Lower bounds from spin-reflection positivity for a 10-site piece of the square lattice in the Hubbard model

The sites, with one orbital each, lie on a square grid:

 1   2   3   4   5
 6   7   8
     9  10

The 12 nearest-neighbour bonds are 1–2–3–4–5, 6–7–8, 9–10, 1–6, 2–7, 3–8, 7–9 and 8–10. The Hamiltonian is H = −t Σ hᵢⱼ + U Σ nᵢ↑nᵢ↓, where hᵢⱼ = Σσ (c†ᵢσ cⱼσ + h.c.) hops along a bond. Here t = 1 and U = 4, so energies are in units of t.

E(M) is the lowest energy of this finite lattice model with 10 electrons and Sᶻ = M, that is, with total spin at least M. We certify these energies and the spin gap.

Bounds are rounded outwards (lower ones down, upper ones up), unless marked ≈. Differences and percentages come from the printed numbers, and errors marked < are rounded up.

Sites 1, 3, 5, 7 and 10 form one sublattice, against five in the other, and we start from half the difference, M = 0. Exchange particles and holes for the down spins, with a sign on one sublattice. A state becomes a 252×252 matrix W, indexed by the occupations a of five up electrons and b of five down holes. H acts as L(W) = TW + WT + D∘W, where T is the spinless hopping, ∘ multiplies entries, and D(a, b) = 20 − 4a·b. The cross term is minus a Gram matrix.

Replacing a Hermitian W by |W| can't raise that term and changes no other, so some lowest state has W₀ ⪰ 0 (Lieb). If W ≻ 0 and L(W) ⪰ eW, then E(0) tr(W₀W) = tr(W₀L(W)) ≥ e tr(W₀W). This matrix form of Barta's bound needs only 252×252 factorizations for 63,504 amplitudes. The one-electron levels are ±2.722, ±1.492, ±1.414, ±0.603 and 0 (twice). W = 1 has L(W) = 2T, so the lowest five give e ≈ 2×(−6.231) = −12.462. The best determinant found gives −5.20667 and a converged Lanczos vector −6.11930. Errors below are measured from the latter, as shares of the correlation energy between the two, 0.91263.

The matrix exp(−βT) is a projected spin-density-wave state, and multiplying its entries by exp(−gD), a Gutzwiller factor, keeps it positive. With tr W² = 1 and δ = 10⁻⁷ added to the diagonal, the largest e and the Rayleigh quotient bracket E(0) (a dash is below −100):

β | g = 0 | g = 0.05 | g = 0.1 | g = 0.2 | g = 0.3
0.3 | [−7.7, −4.9] | [−8.3, −4.5] | [−8.8, −4.0] | [−9.8, −2.9] | [−10.5, −2.1]
0.5 | [−22, −5.49] | [−7.5, −5.49] | [−7.5, −5.22] | [−8.6, −4.2] | [−9.6, −3.1]
0.7 | [−69, −5.28] | [−15.7, −5.68] | [−6.84, −5.72] | [−7.9, −5.0] | [−9.0, −3.9]
1.5 | [–, −3.9] | [−44, −5.0] | [−16.1, −5.69] | [−8.2, −5.84] | [−8.4, −4.9]
3 | [–, −3.2] | [−59, −4.5] | [−26, −5.33] | [−14.5, −5.80] | [−11.7, −5.16]
10 | [–, −3.0] | [−83, −4.3] | [−43, −5.18] | [−22, −5.72] | [−19, −5.13]

The best lower bound here, at β = 0.7 and g = 0.1, errs by 79%, and the best upper bound, at β = 1.5 and g = 0.2, by 31%. Lanczos vectors grown from W = 1 needn't be positive, so δ is tuned for their lower bounds.

steps | least eigenvalue of W | δ | E(0) ≥ | error | E(0) ≤ | error
4 | −0.01 | 0.03 | −7.57 | 159% | −5.415 | 77%
8 | −0.004 | 0.03 | −7.16 | 114% | −6.004 | 13%
12 | −10⁻⁴ | 0.01 | −7.77 | 181% | −6.108 | 1.2%
16 | 10⁻⁴ | 0.001 | −6.80 | 75% | −6.11859 | 0.078%
24 | 2×10⁻⁴ | 10⁻⁴ | −6.152 | 3.6% | −6.11930 | <0.002%

After 78 Lanczos steps, W's eigenvalues begin 0.540, 0.540, 0.220, 0.220 and 0.190. With δ = 10⁻⁷ it proves −6.11933 ≤ E(0) ≤ −6.11930, in 0.2 s. Other sectors go the same way.

M | size of W | free electrons | E(M) ≥ | E(M) ≤ | E(M) − E(M − 1)
0 | 252 | −12.462 | −6.1194 | −6.1193 | –
1 | 210 | −12.462 | −5.8631 | −5.8630 | [0.2562, 0.2564]
2 | 120 | −11.256 | −5.2870 | −5.2869 | [0.5760, 0.5762]
3 | 45 | −8.428 | −4.0958 | −4.0957 | [1.1911, 1.1913]
4 | 10 | −5.444 | −2.6803 | −2.6802 | [1.4154, 1.4156]
5 | 1 | 0.000 | 0.0000 | 0.0000 | [2.6802, 2.6803]

So the ground state is a singlet, and the lowest state of higher spin is 0.2562 to 0.2564 above it, against 0.000 for free electrons.